How much charge puts KF²⁷⁺'s 1sσ level at −3200/9?

An electron in ℝ³ has H = −½Δ − λ(19/r_A + 9/r_B) in atomic units, with A and B fixed 0.15 apart. 1sσ is the lowest level with axial angular momentum 0. We enclose the coupling λ at which its energy is −3200/9.

Bounds are rounded outwards (lower ones down, upper ones up), and the denominator ⟨P·WP⟩ is rounded down. Gaps come from the printed bounds.

Put ξ = (r_A+r_B)/0.15, η = (r_B−r_A)/0.15 and ψ = e^(−2ξ)P(ξ,η). Times 2r_Ar_B, the equation becomes LP = λWP, with W = 4.2ξ + 1.5η ≥ 2.7 and
LP = −(ξ²−1)(P_ξξ − 4P_ξ) − 2ξ(P_ξ − 2P) − (1−η²)(P_ηη − 4P) + 2ηP_η.
L is symmetric for the weight e^(−4ξ), under which ξ and η are independent, with ⟨ξ⟩ = 5/4, ⟨ξ²⟩ = 13/8, ⟨ξ³⟩ = 71/32, ⟨ξ⁴⟩ = 103/32, ⟨η²⟩ = 1/3, ⟨η⁴⟩ = 1/5, ⟨η⁶⟩ = 1/7, ⟨η⁸⟩ = 1/9, ⟨η¹⁰⟩ = 1/11 and ⟨η¹²⟩ = 1/13.

λ is the lowest eigenvalue of this problem, and Temple's bound needs a floor ρ under the second. The values of 1/λ are the eigenvalues of the attraction relative to −½Δ + 3200/9. For one charge Z they are (3/80)Z times 1 (once), 1/2, 1/3, …, from hydrogen's levels at m = 0. By Weyl's inequality, the sum's second is at most A's second plus B's first. So 1/λ₂ ≤ (57/80)(1/2) + (27/80)(1), and ρ = 160/111 will do. Adding the two top ones already gives λ ≥ 20/21.

L acts as
L(1) = 4 + 4ξ − 4η²,
L(η) = 6η + 4ξη − 4η³,
L(η²) = −2 + 10η² + 4ξη² − 4η⁴,
L(η³) = −6η + 16η³ + 4ξη³ − 4η⁵,
L(ξη⁴) = −12ξη² − 4η⁴ + 22ξη⁴ + 8ξ²η⁴ − 4ξη⁶,
so P = 4 + 5η + 5η² + 3η³ + ξη⁴ has LP = 6 + 16ξ + 12η + 20ξη + 34η² + 8ξη² + 28η³ + 12ξη³ − 24η⁴ + 22ξη⁴ − 12η⁵ + 8ξ²η⁴ − 4ξη⁶ and WP = 16.8ξ + 6η + 21ξη + 7.5η² + 21ξη² + 7.5η³ + 12.6ξη³ + 4.5η⁴ + 4.2ξ²η⁴ + 1.5ξη⁵.
Then ⟨P·LP⟩/⟨P·WP⟩ ≈ 418.723/336.512, the mean, is between 1.2443 and 1.2444, so λ ≤ 1.2444. The residual f = LP − 1.24WP is
6 − 4.832ξ + 4.56η − 6.04ξη + 24.7η² − 18.04ξη² + 18.7η³ − 3.624ξη³ − 29.58η⁴ + 22ξη⁴ − 12η⁵ + 2.792ξ²η⁴ − 1.86ξη⁵ − 4ξη⁶.
Averaged over η, f² is about 112.88 − 187.40ξ + 87.066ξ² − 8.1679ξ³ + 0.86614ξ⁴, and its exact coefficients give ⟨f²⟩ ≤ 4.78. The variance is at most ⟨f²/W⟩/⟨P·WP⟩, and W ≥ 2.7 puts that under 4.78/(2.7×336.512) ≤ 0.00527. Temple's bound, mean − variance/(ρ − mean), is λ ≥ 1.2443 − 0.00527/(160/111 − 1.2444) ≥ 1.217.

Goerisch's device recovers what W ≥ 2.7 wastes: for any polynomial w, ⟨f²/W⟩ ≤ 2⟨fw⟩ − ⟨Ww²⟩ + ⟨(f−Ww)²⟩/2.7. From 1.78 at w = 0, the best w of degrees (0,1) in ξ and η gives 1.70 (λ ≥ 1.2186), (1,2) gives 0.957 (λ ≥ 1.2298), (1,4) gives 0.847 (λ ≥ 1.2315), (2,6) gives 0.737 (λ ≥ 1.2331) and (4,8) gives 0.730 (λ ≥ 1.2332).

At w = 0, dropping any term but the 4 from 4 + 5η + 5η² + 3η³ + ξη⁴ leaves [0.24, 1.34] without 5η, [0.48, 1.30] without 5η², [0.99, 1.27] without 3η³ and [1.177, 1.247] without ξη⁴.

Lehmann's method maximizes Temple's bound over all P of given degrees in ξ and η, still with ρ = 160/111. The small w has the same degrees as P, and the large w, which the gap refers to, one more in ξ and two more in η. Each row raises whichever degree turns out to help more.
degrees | λ ≥ (small w) | λ ≥ (large w) | λ ≤ | gap/λ | time
(0,0) | none | none | 1.461 | – | 2 ms
(0,1) | 0.018 | 0.628 | 1.315 | 55% | 3 ms
(0,2) | 1.057 | 1.144 | 1.254 | 8.9% | 5 ms
(0,3) | 1.192 | 1.219 | 1.246 | 2.2% | 6 ms
(0,4) | 1.215 | 1.232 | 1.245 | 1.0% | 8 ms
(1,4) | 1.2404 | 1.2415 | 1.2428 | 0.10% | 30 ms
(1,5) | 1.24213 | 1.24247 | 1.24274 | 0.022% | 40 ms
(2,5) | 1.242609 | 1.242661 | 1.242723 | 0.0050% | 80 ms
(2,6) | 1.242692 | 1.242709 | 1.242721 | 0.00097% | 0.1 s

By scaling, charges 19 and 9 at the distance 0.15λ have the energy (−3200/9)/λ². By the virial theorem, distance times energy falls as they part, so KF²⁷⁺ at 0.15 has 1sσ above (−3200/9)/1.242709 ≥ −286.2.